The Jordan–Wigner solution of a cluster–Ising model on a pentagon

Each site has a spin ½ with Pauli matrices X, Y, Z, and a string is a product of these. Enclose the lowest eigenvalue E₀ of
  (a) H = −X₁Z₂X₃ − X₂Z₃X₄ − X₃Z₄X₅ − X₁X₄Z₅ − Z₁X₂X₅ + Y₁Y₂ + Y₂Y₃ + Y₃Y₄ + Y₄Y₅ + Y₁Y₅
  (b) H = −X₁Z₂X₃ − X₂Z₃X₄ − X₃Z₄X₅ − X₁X₄Z₅ − Z₁X₂X₅ − 3Y₁Y₂ − 3Y₂Y₃ − 3Y₃Y₄ − 3Y₄Y₅ − 3Y₁Y₅

Bounds, including intermediate ones, are rounded outwards (lower ones down, upper ones up). Percentages come from the rounded numbers as printed.

(a) Let aⱼ = Z₁⋯Zⱼ₋₁Xⱼ and bⱼ = Z₁⋯Zⱼ₋₁Yⱼ, which all anticommute and square to 1. The parity Π = Z₁Z₂Z₃Z₄Z₅ commutes with H. Then X₁Z₂X₃ = ia₃b₁, X₂Z₃X₄ = ia₄b₂, X₃Z₄X₅ = ia₅b₃, X₁X₄Z₅ = −ia₁b₄Π, Z₁X₂X₅ = −ia₂b₅Π, Y₁Y₂ = ia₁b₂, Y₂Y₃ = ia₂b₃, Y₃Y₄ = ia₃b₄, Y₄Y₅ = ia₄b₅, Y₁Y₅ = −ia₅b₁Π. So H = Σ Mⱼₖ iaⱼbₖ in each sector. Rotating the a's and the b's separately makes M diagonal, so the levels are Σ ±ε over its singular values ε. The level −Σε has Π = sign det M, and each change of a sign flips Π.

For Π = 1, M = [[0, 1, 0, 1, 0], [0, 0, 1, 0, 1], [−1, 0, 0, 1, 0], [0, −1, 0, 0, 1], [−1, 0, −1, 0, 0]] and MMᵀ = [[2, 0, 1, −1, 0], [0, 2, 0, 1, −1], [1, 0, 2, 0, 1], [−1, 1, 0, 2, 0], [0, −1, 1, 0, 2]], with characteristic polynomial x⁵ − 10x⁴ + 35x³ − 50x² + 25x − 4 = (x − 4)(x² − 3x + 1)². Its roots x = ε² give
  ε² = 4, so ε = 2
  ε² = 3/2 − √5/2, so 0.618 < ε < 0.619, twice
  ε² = 3/2 + √5/2, so 1.618 < ε < 1.619, twice
As det M = −2, the lowest mode must be excited. The lowest level is at least −0.619 − 1.619 − 1.619 − 2 + 0.618 = −5.239 and at most −5.235.

For Π = −1, M = [[0, 1, 0, −1, 0], [0, 0, 1, 0, −1], [−1, 0, 0, 1, 0], [0, −1, 0, 0, 1], [1, 0, −1, 0, 0]] and MMᵀ = [[2, 0, −1, −1, 0], [0, 2, 0, −1, −1], [−1, 0, 2, 0, −1], [−1, −1, 0, 2, 0], [0, −1, −1, 0, 2]], with characteristic polynomial x⁵ − 10x⁴ + 35x³ − 50x² + 25x = x(x² − 5x + 5)². Its roots x = ε² give
  ε² = 0, so ε = 0
  ε² = 5/2 − √5/2, so 1.175 < ε < 1.176, twice
  ε² = 5/2 + √5/2, so 1.902 < ε < 1.903, twice
As det M = 0, a zero mode fixes the parity at no cost. The lowest level is at least −1.176 − 1.176 − 1.903 − 1.903 = −6.158 and at most −6.154.

So −6.158 ≤ E₀ ≤ −6.154, and the ground state has Π = −1. The term-by-term bound, −10, is 62% deeper than this lower bound.

(b) For Π = 1, M = [[0, −3, 0, 1, 0], [0, 0, −3, 0, 1], [−1, 0, 0, −3, 0], [0, −1, 0, 0, −3], [3, 0, −1, 0, 0]] and MMᵀ = [[10, 0, −3, 3, 0], [0, 10, 0, −3, 3], [−3, 0, 10, 0, −3], [3, −3, 0, 10, 0], [0, 3, −3, 0, 10]], with characteristic polynomial x⁵ − 50x⁴ + 955x³ − 8650x² + 36905x − 58564 = (x − 4)(x² − 23x + 121)². Its roots x = ε² give
  ε² = 4, so ε = 2
  ε² = 23/2 − 3√5/2, so 2.854 < ε < 2.855, twice
  ε² = 23/2 + 3√5/2, so 3.854 < ε < 3.855, twice
As det M = 242, no mode need be excited. The lowest level is at least −2 − 2.855 − 2.855 − 3.855 − 3.855 = −15.42 and at most −15.416.

For Π = −1, M = [[0, −3, 0, −1, 0], [0, 0, −3, 0, −1], [−1, 0, 0, −3, 0], [0, −1, 0, 0, −3], [−3, 0, −1, 0, 0]] and MMᵀ = [[10, 0, 3, 3, 0], [0, 10, 0, 3, 3], [3, 0, 10, 0, 3], [3, 3, 0, 10, 0], [0, 3, 3, 0, 10]], with characteristic polynomial x⁵ − 50x⁴ + 955x³ − 8650x² + 36905x − 59536 = (x − 16)(x² − 17x + 61)². Its roots x = ε² give
  ε² = 16, so ε = 4
  ε² = 17/2 − 3√5/2, so 2.268 < ε < 2.269, twice
  ε² = 17/2 + 3√5/2, so 3.442 < ε < 3.443, twice
As det M = −244, no mode need be excited. The lowest level is at least −2.269 − 2.269 − 3.443 − 3.443 − 4 = −15.424 and at most −15.420.

So −15.424 ≤ E₀ ≤ −15.420, and these bounds do not separate the two parities. The term-by-term bound, −20, is 30% deeper than this lower bound.